Two electrons in LiHe₆¹³⁺, with neighbouring nuclei 0.4 bohr apart

Nuclei of charges 3, 2, 2, 2, 2, 2 and 2 are fixed with the last six 0.4 bohr from the first, along ±x, ±y and ±z. In atomic units and in the continuum, an electron has h = −∇²/2 − Σ Zₖ/rₖ. Bound the lowest level E of H = h₁ + h₂ + 1/r₁₂.

Final and intermediate bounds are rounded outwards (lower ones down, upper ones up). Gaps come from the printed bounds.

1. The united atom. Sharing the kinetic energy and the repulsion as 1/5, 2/15, 2/15, 2/15, 2/15, 2/15, 2/15 makes H an average of ions of charge 15. Their bare ground state has ⟨r₁₂⟩ = 7/48, so Bazley's projection gives E ≥ −225 + min(48/7, 675/8) = −1527/7 ≥ −218.15.

2. The two lowest levels e₁ and e₂ of h. With K = (κ² − ∇²)/2, each 1/rₖ is K/κ on e^(−κrₖ) and at most K/(2κ) on its K-orthogonal complement (Coulomb Sturmians). In K's inner product their normalized overlap is S = (1 + κd)e^(−κd) at distance d. So h's nth level is at least −κ²/2 if Σ Zₖ + λₙ ≤ 2κ, where λₙ is the nth largest eigenvalue of SₖₗZₗ.
At κ = 9.22, S is at most 0.1174 (d = 0.4), 0.0338 (d = 0.4√2) and 0.0053 (d = 0.8), and λ₁ is at most the largest row sum with the weights 1, 0.31, 0.31, 0.31, 0.31, 0.31, 0.31:
nucleus 1: 3 + 3.72·0.1174 ≤ 3.437
nuclei 2, 3, 4, 5, 6 and 7: 2 + (3·0.1174 + 2.48·0.0338 + 0.62·0.0053)/0.31 ≤ 3.418
As 15 + 3.437 ≤ 2·9.22, e₁ ≥ −9.22²/2 ≥ −42.51.
At κ = 8.69, S, rounded up by less than 0.001, is 0.139, 0.044 and 0.008, and by interlacing λ₂ is at most the largest absolute row sum after removing nucleus 1:
nuclei 2, 3, 4, 5, 6 and 7: 2 + 8·0.044 + 2·0.008 = 2.368
As 15 + 2.368 ≤ 2·8.69, e₂ ≥ −37.76. Without repulsion, E ≥ −2·42.51 = −85.02.

3. Projecting on the unknown orbital. With Δ = e₂ − e₁, the dipole sum rule limits each coordinate's variance in h's ground state to 1/(2Δ), so ⟨r₁₂⟩ ≤ √(3/Δ) for two electrons in it. Bazley's bound 2e₁ + min(√(Δ/3), Δ) rises with both levels, so their lower bounds may stand in.
E ≥ −2·42.51 + min(√(4.75/3), 4.75) ≥ −83.77.

4. A trial state. Put both electrons in (1 + s)e^(−s) at nucleus 1, with s = 6.5r. Its kinetic energy is (3/14)·6.5², its self-repulsion is (5373/12544)·6.5, and its potential is 6.5·v(s), with v = 1/s − (1/s + 19/14 + 5s/7 + s²/7)e^(−2s).
Charge 3 at the centre: v = 9/14.
Charge 12 at distance 0.4: s = 2.6 and v ≥ 0.35943.
So E ≤ (3/7)·6.5² − 13·(3·(9/14) + 12·0.35943) + (5373/12544)·6.5 ≤ −60.25.

Result: −83.77 ≤ E ≤ −60.25. Relative to the trial state's total binding, 60.25, the gaps are 262% (united atom), 41.1% (no repulsion) and 39.0% (sum rule). A Gaussian basis gives e₁ ≈ −31.79 and e₂ ≈ −20.11 (uncertified), with which step 3 would give −61.61.